The head of the 1 ← 0 band of ¹²¹Sb¹⁸O⁻

For the ³Σ⁻ state of ¹²¹Sb¹⁸O⁻, with electron spin ignored, let ρ = r/(1.89 Å) > 0 be the scaled bond length and z = 1 − 1/ρ. At rotational quantum number J, in cm⁻¹,

H_J = 0.3012(−d²/dρ² + J(J + 1)/ρ²) + V, V = 391000z² − 495000z³ − 215000z⁴ − 658000z⁵ + 14000000z⁶.

The constant B = 0.3012 belongs to the reduced mass 15.667 u. V was fitted to B3LYP/def2-TZVPPD energies from 1.69 to 2.21 Å (rms error 2 cm⁻¹ about its unrounded minimum) and made to keep a single well outside that range; the rounded numbers define H_J.

Its eigenvalues are E(v, J), v = 0, 1, …. The R branch has lines R(J) = E(1, J + 1) − E(0, J). Find a J at which they stop rising and turn back, and prove it. All claims are about this model, not about experiment.

Bounds, including derived ones, are rounded outwards (lower ones down, upper ones up). Widths come from the rounded bounds, not all of which are printed.

An uncertified grid solution has rotational constants B₀ = 0.300298 and B₁ = 0.298491. With m = J + 1 the lines are then near 680.02 + 0.598789m − 0.001807m², highest at J ≈ 164.7. The centrifugal term −4Dm³, with D = 0.3012²/391000 = 2.32×10⁻⁷, moves this to 147.7, and the grid's own lines peak at J = 145. A proof needs opposite signs for

R(145) − R(144) = E(1, 146) − E(1, 145) − E(0, 145) + E(0, 144),
R(146) − R(145) = E(1, 147) − E(1, 146) − E(0, 146) + E(0, 145).

Upper bounds alone decide neither. Sharp lower bounds up to v = 1 need a rough one on v = 2. Sturm's theorem gives V ≥ 287000(z + 0.004)² − 19 on z < 1. This Kratzer potential has the exact levels 287000·1.004²·(1 − g/n²) − 19, with g = 287000/0.3012 = 952855.246 and n = v + ½ + √(g + (J + ½)²). Hence E(2, 144) ≥ 7613.6 (n = 989.280369), E(2, 145) ≥ 7697.2 (n = 989.427300), E(2, 146) ≥ 7781.4 (n = 989.575223) and E(2, 147) ≥ 7866.1 (n = 989.724136).

At J = 146, the 2 functions ρ^(1106.5 + k) exp(−1084ρ), k = 0, 1, have Ritz values θ = 6679.88, 7320.93, rounded up. The residuals (H − θᵢ)φᵢ of the Ritz vectors have the Gram matrix

G ≈ [131.1, −41.94; −41.94, 505.8].

The distances to 7781.4 are d = 1102, 460.5. Lehmann's lower bounds are the eigenvalues of the matrix form of Temple's formula,

θᵢδᵢⱼ − Gᵢⱼ/√(dᵢdⱼ) ≈ [6679.76, 0.06; 0.06, 7319.82],

namely E(0, 146) ≥ 6679.75 and E(1, 146) ≥ 7319.82.

The table's first two rows take their upper bounds from ρ^1106.5 to ρ^1107.5, times exp(−1084ρ), and each later row adds one power at either end. Widths of enclosures are relative to 2B = 0.6024, the spacing of lines near the band's origin. Bounds that are not printed are kept to 7 decimals. Lehmann's times leave out optimizing the Kratzer potential and the exponents.

lower bounds | width of E(0, 146) | width of E(1, 146) | R(145) − R(144) | R(146) − R(145) | time
Kratzer | 6600% | 18100% | [−149, 150] | [−149, 150] | 200 ms
Lehmann, 2 functions | 22% | 184% | [−1.3, 1.3] | [−1.3, 1.3] | 20 ms
Lehmann, 4 functions | 0.16% | 179% | [−1.1, 1.1] | [−1.1, 1.1] | 20 ms
Lehmann, 6 functions | 0.011% | 0.18% | [0.0013, 0.0037] | [−0.0034, −0.0010] | 30 ms
Lehmann, 8 functions | 3.3×10⁻⁵% | 0.0030% | [0.002456, 0.002489] | [−0.002227, −0.002185] | 30 ms
Lehmann, 10 functions | 1.7×10⁻⁵% | 0.00010% | [0.0024736, 0.0024751] | [−0.0022043, −0.0022029] | 40 ms

Both signs are first decided with 6 functions. The last row gives

J | E(0, J) | E(1, J + 1) | R(J)
144 | [6510.8041266, 6510.8041267] | [7236.4265130, 7236.4265137] | [725.6223863, 725.6223871]
145 | [6595.0350054, 6595.0350055] | [7320.6598662, 7320.6598668] | [725.6248607, 725.6248614]
146 | [6679.8066573, 6679.8066574] | [7405.4293145, 7405.4293151] | [725.6226571, 725.6226578]

So the R branch of ¹²¹Sb¹⁸O⁻ turns back at J = 145, about 45.6 cm⁻¹ above the band's origin. The rigid estimate 164.7 is 20 lines too late, and the corrected one, 147.7, is 3 lines too late.

Gaps and ratios use the printed bounds unless stated. Intermediate decimals and uncertified values are each rounded from full precision, but the formula for the lines and both estimates of J use the printed constants.